Delsarte–Yudin bounds for 37 particles on the sphere S² with the inverse-cube repulsion 1/r³

N = 37 classical particles lie on the unit sphere in ℝ³, and r is the chord between two. The energy E sums 1/r³ over all 666 pairs, and E₀ is its minimum.

Bounds are rounded outwards (lower ones down, upper ones up). Gaps come from the printed bounds, and shares of the gap are rounded so that they add up.

With t = x·y = 1 − r²/2, a pair has f(t) = 1/(2 − 2t)^(3/2). The zonal polynomials of S² are P₁ = t, P₂ = (3t² − 1)/2, P₃ = (5t³ − 3t)/2, P₄ = (35t⁴ − 30t² + 3)/8, P₅ = (63t⁵ − 70t³ + 15t)/8, P₆ = (231t⁶ − 315t⁴ + 105t² − 5)/16, P₇ = (429t⁷ − 693t⁵ + 315t³ − 35t)/16, … By the addition theorem, each structure factor S_k = 1 + (2/37) Σ_pairs P_k(t) is a sum of squares. For h = Σ c_k P_k,
E = 684.5 c₀ − 18.5 h(1) + Σ_pairs (f − h) + 18.5 Σ_(k≥1) c_k S_k,
so E₀ ≥ 684.5 c₀ − 18.5 h(1) if h ≤ f and c₁, c₂, … ≥ 0.

Where should h touch f? The uniform moments are ⟨t^j⟩ = 0, 1/3, 0, 1/5, 0, 1/7, 0, 1/9, 0, … If S₁ to S_m vanished, a particle's 36 partners would have Σ t^j = 37⟨t^j⟩ − 1 = −1, 34/3, −1, 32/5, −1, 30/7, −1, 28/9, −1, … up to j = m. Rule m, the Gauss or Radau quadrature for these sums, puts w partners at each root t of a polynomial. As f's derivatives are nonnegative, its Hermite interpolant there is an h ≤ f. Each has c_k ≥ 0, and proves E₀ ≥ 18.5 Σ w f. The last column is the rule's own 1 + Σ w P_(m+1)(t), which no real configuration can make negative. The table skips some m, and its entries are calculated from the unrounded t and w.
m | polynomial | t (w) | f(t) | lower bound | S_(m+1)
1 | 36t + 1 | −1/36 (36) | 0.3393 | 225 | −17
2 | (t + 1)(105t − 31) | −1 (8.98), 0.295 (27.02) | 0.1250, 0.5976 | 319 | −18
3 | 99t² + 6t − 31 | −0.591 (17.92), 0.530 (18.08) | 0.1762, 1.098 | 425 | −12
4 | (t + 1)(155t² − 50t − 31) | −1 (3.97), −0.314 (18.33), 0.637 (13.7) | 0.1250, 0.2347, 1.615 | 498 | −13
7 | 735t⁴ + 140t³ − 570t² − 60t + 51 | −0.869 (6.07), −0.377 (11.41), 0.270 (11.57), 0.786 (6.94) | 0.1384, 0.2188, 0.5665, 3.564 | 640.8 | −6.2
8 | (t + 1)(1071t⁴ − 196t³ − 714t² + 84t + 51) | −1 (1.37), −0.742 (7.64), −0.228 (10.77), 0.352 (10.05), 0.801 (6.18) | 0.1250, 0.1538, 0.2599, 0.6778, 3.970 | 656.6 | −4.7
9 | 756t⁵ + 315t⁴ − 700t³ − 210t² + 120t + 15 | −0.919 (3.81), −0.596 (7.83), −0.112 (9.67), 0.402 (8.89), 0.808 (5.79) | 0.1330, 0.1753, 0.3017, 0.7645, 4.192 | 663.42 | −0.82
10 | (t + 1)(1617t⁵ + 525t⁴ − 1470t³ − 350t² + 245t + 25) | −1 (0.51), −0.882 (4.01), −0.564 (7.59), −0.094 (9.4), 0.407 (8.74), 0.808 (5.75) | 0.1250, 0.1370, 0.1808, 0.3088, 0.7747, 4.210 | 663.91 | 7.3
At m = 11, the rule has a root outside (−1, 1). Rule 10 has S₁₂ = 6.0, S₁₃ = −5.3, S₁₄ = 1.0, S₁₅ = −0.18, S₁₆ = 0.65.

For an explicit h of degree 7, round the nodes to −0.9, −0.9, −0.4, −0.4, 0.3, 0.3, 0.8, 0.8 (doubled where h is tangent). Calculated unrounded and shown to 4 decimals, f's divided differences are
order 0: 0.135, 0.135, 0.2134, 0.2134, 0.6037, 0.6037, 3.9528, 3.9528
order 1: 0.1066, 0.1569, 0.2287, 0.5575, 1.2936, 6.6983, 29.6464
order 2: 0.1006, 0.1436, 0.4697, 1.0516, 10.8095, 45.896
order 3: 0.086, 0.2718, 0.8312, 8.1316, 70.1732
order 4: 0.1548, 0.4662, 6.0836, 51.7013
order 5: 0.2595, 3.3044, 38.0148
order 6: 1.7911, 20.4179
order 7: 10.9569
h = 0.135 + 0.1066(t + 0.9) + 0.1006(t + 0.9)² + 0.086(t + 0.9)²(t + 0.4) + 0.1548(t + 0.9)²(t + 0.4)² + 0.2595(t + 0.9)²(t + 0.4)²(t − 0.3) + 1.7911(t + 0.9)²(t + 0.4)²(t − 0.3)² + 10.9569(t + 0.9)²(t + 0.4)²(t − 0.3)²(t − 0.8)
= 0.2689 + 0.6075t + 2.2894t² + 0.4796t³ − 8.8284t⁴ − 3.3899t⁵ + 14.9394t⁶ + 10.9569t⁷
= 1.4005 + 3.0948 P₁ + 3.5954 P₂ + 3.3336 P₃ + 2.6385 P₄ + 1.8171 P₅ + 1.0348 P₆ + 0.4086 P₇.
Here f − h = (t + 0.9)²(t + 0.4)²(t − 0.3)²(t − 0.8)² f⁽⁸⁾(ξ)/40320 ≥ 0, h(1) = 17.323 and E₀ ≥ 638.

Rule 10 violates S₁₃ ≥ 0. Linear programs go further, with h ≤ f proved in interval arithmetic.
degree | k > 10 held at S_k ≈ 0 | nearest shells t (w) with w ≥ 0.01, uncertified | lower bound | next S_k ≤ −0.002 (k ≤ 30) | seconds
13 | 13 | −0.065 (8.28), 0.411 (8.59), 0.809 (5.74) | 664.12 | S₁₄ = −2.0 | 0.04
14 | 13, 14 | −0.018 (6.02), 0.414 (8.44), 0.809 (5.72) | 664.25 | S₁₅ = −3.4 | 0.05
15 | 13, 14, 15 | 0.177 (3.11), 0.436 (7.33), 0.81 (5.65) | 665.05 | S₁₆ = −1.4 | 0.04
16 | 13, 14, 15, 16 | 0.239 (3.32), 0.445 (6.62), 0.81 (5.64) | 665.14 | S₁₇ = −2.3 | 0.06
30 | 13, 14, 15, 16, 17, 26, 28 | 0.334 (5.26), 0.484 (4.02), 0.811 (5.58) | 665.62 | – | 0.09

The best of 1000 numerical descents has, numerically, the point group D5h, 5 kinds of site (10 + 10 + 10 + 5 + 2) and the Delaunay coordinations 5 (×12), 6 (×25), with t from −1 to 0.843. Its verified energy gives 665.62 ≤ E₀ ≤ 670.56. Relative to the upper bound, the gap is 66% at degree 1, 52% at 2, 37% at 3, 26% at 4, 4.4% at 7, 2.1% at 8, 1.1% at 9, 0.99% at 10, 0.96% at 13, 0.94% at 14, 0.82% at 15, 0.81% at 16 and 0.74% at 30.

Of the remaining gap of 4.94, Σ (f − h) supplies 68.0% (all shares are uncertified, and from unrounded values). Here the trial's pairs are assigned to the relaxed optimum's nearest shell in t, for the first 7 of 9:
r | partners, relaxed | partners, trial | share of gap
0.615 | 5.58 | 5.68 | 56.6%
1.016 | 4.02 | 4.05 | 0.6%
1.154 | 5.26 | 5.68 | 0.5%
1.441 | 3.05 | 2.16 | under 0.1%
1.471 | 3.19 | 2.7 | under 0.1%
1.585 | 3.98 | 5.68 | 0.6%
1.781 | 5.67 | 3.78 | 0.4%
The S_k supply 32.0%, with 9.5% from those that the next table leaves out. Forbidding P_k at degree 30 adds the last column to the relative gap. A 0 means zero within the solvers' tolerance.
k | c_k | relaxed S_k | trial S_k | share of gap | loss
1 | 3.46 | 0 | 0 | 0% | 83%
2 | 4.08 | 0 | 0.0028 | 4.3% | 61%
5 | 2.43 | 0 | 0.0060 | 5.4% | 21%
8 | 0.419 | 0 | 6.8×10⁻⁵ | under 0.1% | 3.2%
9 | 0.153 | 0 | 0.0078 | 0.5% | 1.0%
10 | 0 | 0.81 | 1.9 | 0% | 0
11 | 0 | 7.1 | 5.5 | 0% | 0
12 | 0 | 1.7 | 1.5 | 0% | 0
13 | 0.0481 | 0 | 0.41 | 7.4% | 0.17%
14 | 0.0419 | 0 | 0.31 | 4.9% | 0.11%

No slack term can exceed the gap, so a ground state has every r ≥ 0.39 (by interval bounds on the last f − h; the trial's least is 0.561) and S₁ ≤ 4.94/(18.5c₁) ≤ 0.078, or |Σx| ≤ 1.7.